Weighted clusters for the spin-1/2 XY model on the rhombohedral lattice, J = (−1, 0.3), Δ = 0

Spins 1/2 sit on the infinite rhombohedral lattice (triangular layers in ABC stacking). Its 3D cell has one site (A), and A(1,−1,0) is A shifted by (1,−1,0) cells. Each cell's six bonds form two symmetry classes:
class 1, J₁ = −1: A–A(1,−1,0), A–A(1,0,1), A–A(0,1,1) (in a layer, making sheets)
class 2, J₂ = 0.3: A–A(1,0,0), A–A(0,1,0), A–A(0,0,1) (between layers, making a connected net)
H = Σ J (SˣᵢSˣⱼ + SʸᵢSʸⱼ + Δ SᶻᵢSᶻⱼ) counts each bond once, with Δ = 0 and ħ = 1. Bound the ground-state energy per site, e.

Bounds are rounded outwards (lower ones down, upper ones up). Unless stated otherwise, gaps and percentages come from the printed numbers.

Let t₁, t₂ be the means of ⟨SˣSˣ + SʸSʸ⟩ over each class and z₁, z₂ those of ⟨SᶻSᶻ⟩ over each class. Then e = −3t₁ + 0.9 t₂. One bond splits by its total Sᶻ, with levels −0.5, 0.5, 0 in class 1; −0.15, 0.15, 0 in class 2. Term by term, e ≥ −3 × 0.5 − 3 × 0.15 = −1.9500.

Any state bounds e from above. These repeat a unit along the given cell vectors, perhaps with commuting or disjoint gates on top, so that interval arithmetic can evaluate them on the infinite lattice.
optimized unit | repeated by | e ≤
two unentangled spins | (1,1,0) (1,0,1) (0,1,1) | −0.975 + 10⁻⁶
two spins with 12 commuting gates exp(−iθSᶻSᶻ), one a bond, in local axes | (1,1,0) (1,0,1) (0,1,1) | −1.0103
one 16-site cluster | (3,−1,0) (1,−2,1) (0,2,2) | −0.9930
one 16-site cluster joined by four 4-site gates | (3,−1,0) (1,−2,1) (0,2,2) | −1.0049

For Anderson's cluster bound, spread one cell's total couplings, −3 for t₁, 0.9 for t₂, 0 for z₁ and 0 for z₂, over the matching terms in a cluster, to make an operator W. Averaged over its symmetry copies, ⟨W⟩ = e in the ground state, so e ≥ λ for its lowest eigenvalue λ. The weights can be tuned, and other terms added with weights that cancel over equivalent places, since neither changes that average. These are six of 50 clusters tried with tuned weights, each the best trade-off of bound and simplicity in its size range, except V, picked as a weaker contrast:
I, a triangle with two of its 22 neighbours: A, A(1,0,0), A(0,0,−1), A(0,1,0), A(1,−1,−1)
II, a triangle with four of its 22 neighbours: A, A(1,0,0), A(0,0,−1), A(1,−1,0), A(0,−1,−1), A(1,0,1), A(−1,0,−1)
III, a class-1 triangle with six of its 22 neighbours: A, A(1,−1,0), A(0,−1,−1), A(1,0,0), A(0,0,−1), A(1,−1,−1), A(1,0,1), A(−1,0,−1), A(1,−2,−1)
IV, A with eleven of its twelve neighbours: A, A(−1,1,0), A(−1,0,−1), A(0,1,1), A(−1,0,0), A(0,1,0), A(0,0,1), A(0,0,−1), A(1,0,0), A(0,−1,0), A(1,0,1), A(0,−1,−1)
V, a class-1 triangle with nine of its 22 neighbours: A, A(1,−1,0), A(0,−1,−1), A(1,0,0), A(0,0,−1), A(1,−1,−1), A(1,0,1), A(−1,0,−1), A(1,−2,−1), A(0,1,0), A(2,−1,0), A(0,−1,−2)
VI, A with its twelve neighbours: A, A(1,−1,0), A(−1,1,0), A(1,0,1), A(−1,0,−1), A(0,1,1), A(0,−1,−1), A(1,0,0), A(−1,0,0), A(0,1,0), A(0,−1,0), A(0,0,1), A(0,0,−1)

The table has certified lower bounds on e, with the number of free weights in brackets. The gap is from a row's best bound to the best trial state's energy, relative to that energy's magnitude, 1.0103.
cluster | sites | bonds by class | equal weights | tuned weights | added pair terms | added four-site terms | gap | seconds
I | 5 | 5+3 | −1.1913 | −1.1799 (6) | none free | −1.1786 (10) | 17% | 0.1
II | 7 | 8+6 | −1.1536 | −1.1244 (12) | none free | −1.1243 (40) | 11% | 0.4
III | 9 | 12+9 | −1.1205 | −1.1028 (6) | none free | −1.1027 (22) | 9.1% | 0.7
IV | 12 | 15+16 | −1.1274 | −1.0790 (28) | −1.0789 (56) | not run | 6.8% | 5
V | 12 | 18+12 | −1.0988 | −1.0901 (4) | −1.0877 (6) | −1.0875 (41) | 7.6% | 3
VI | 13 | 18+18 | −1.1050 | −1.0633 (6) | none free | not run | 5.2% | 2
On VI, tuned weights close 44% of the gap from −1.1050 and added pair terms none.

Number the sites of V from 1 to 12. Each row's terms share its weight evenly.
for | terms | equal weight | mean in a ground state of that W | tuned weight
t₁ | 1–2, 1–3, 2–3, 4–5, 4–6, 5–6 | −1 | 0.273 | −1.7
t₁ | 1–7, 1–8, 2–7, 2–9, 3–8, 3–9, 4–10, 4–11, 5–10, 5–12, 6–11, 6–12 | −2 | 0.298 | −1.3
t₂ | 1–4, 1–5, 2–4, 2–6, 3–5, 3–6 | 0.45 | −0.248 | 1.1
t₂ | 1–10, 2–11, 3–12, 4–7, 5–8, 6–9 | 0.45 | −0.260 | −0.2
z₁ | 1–2, 1–3, 2–3, 4–5, 4–6, 5–6 | 0 | −0.030 | −0.3
z₁ | 1–7, 1–8, 2–7, 2–9, 3–8, 3–9, 4–10, 4–11, 5–10, 5–12, 6–11, 6–12 | 0 | −0.052 | 0.3
z₂ | 1–4, 1–5, 2–4, 2–6, 3–5, 3–6 | 0 | −0.014 | −0.5
z₂ | 1–10, 2–11, 3–12, 4–7, 5–8, 6–9 | 0 | −0.024 | 0.5
Equal weights let t₁ be 0.273 on 1–2 but 0.298 on the equivalent 1–7. Tuning gives these two terms the weights −0.28 and −0.11, and both means become 0.287 in a mixture of the tuned W's lowest states. For total Sᶻ = 0, 1, 2, 3, 4, W's lowest levels are −1.0902, −1.0758, −1.0279, −0.9251, −0.7345, and no other sector goes below the least of them. With these rounded weights, interval Cholesky factorization proves W ≥ −1.0903, so e ≥ −1.0903. The table's −1.0901 comes from a separate certificate, with the weights tuned to seven decimals.

That optimum still tells apart operators that the lattice makes equivalent. Added terms equalize the sets (a) and (b) in turn.
set | added terms | mean just before its turn | weight
(a) | SˣSˣ + SʸSʸ on 1–6, 2–5, 3–4 | −0.247 | 0.8
(a) | SˣSˣ + SʸSʸ on 7–10, 7–11, 8–10, 8–12, 9–11, 9–12 | −0.256 | −0.8
(b) | Sᶻ₁Sᶻ₆, Sᶻ₃Sᶻ₄, Sᶻ₂Sᶻ₅ | −0.013 | −0.3
(b) | Sᶻ₇Sᶻ₁₁, Sᶻ₈Sᶻ₁₀, Sᶻ₈Sᶻ₁₂, Sᶻ₉Sᶻ₁₁, Sᶻ₇Sᶻ₁₀, Sᶻ₉Sᶻ₁₂ | −0.010 | 0.3
The eight earlier weights are now −0.3, −2.7, −0.5, 1.4, 1.5, −1.5, 0.9, −0.9. With this rounding, W ≥ −1.0881, so e ≥ −1.0881, a gain of 0.0022. With unrounded weights, the two steps bring 82% and 18% of the gain. The table's −1.0877 comes from a separate certificate, with the weights tuned to seven decimals.

The best lower bound is the table's entry for VI with tuned weights, whose certificate isn't printed. So −1.0633 ≤ e ≤ −1.0103, which is 0.0353 to 0.0883 below the unentangled state's −0.975. Quantum Monte Carlo on 1000 sites at temperature 1/40 gives an uncertified −1.0149 ± 0.0003, 91% of the way from the lower bound to the upper.
uncertified mean | optimum of cluster VI | best trial state | difference × coefficient in e
t₁ | 0.2784 | 0.2630 | 0.0462
t₂ | −0.2535 | −0.2460 | 0.0068
z₁ | −0.0286 | −0.0192 | 0.0000
z₂ | −0.0120 | −0.0055 | 0.0000
The last column adds up to 0.0530, which is cluster VI's gap.

Retuning cluster IV, without added terms, at other values of Δ gives these bounds, beside its uncertified means:
Δ | e ≥ | t₁ | t₂ | z₁ | z₂
−0.6 | −1.1411 | 0.29 | −0.24 | −0.04 | −0.01
−0.4 | −1.1185 | 0.29 | −0.24 | −0.04 | −0.01
−0.2 | −1.0979 | 0.29 | −0.25 | −0.04 | −0.01
0.2 | −1.0619 | 0.28 | −0.26 | −0.03 | −0.02
0.4 | −1.0469 | 0.28 | −0.27 | −0.03 | −0.02
0.8 | −1.0294 | 0.26 | −0.28 | −0.01 | −0.03
Used as a trial state at another Δ, the original ground state has energy e + (−3z₁ + 0.9 z₂)(Δ), which can't be below that row's bound. Since e ≤ −1.0103, Δ = 0.8 gives −3z₁ + 0.9 z₂ ≥ (−1.0294 + 1.0103)/0.8 ≥ −0.024 and Δ = −0.6 gives −3z₁ + 0.9 z₂ ≤ (−1.1411 + 1.0103)/(−0.6) ≤ 0.218.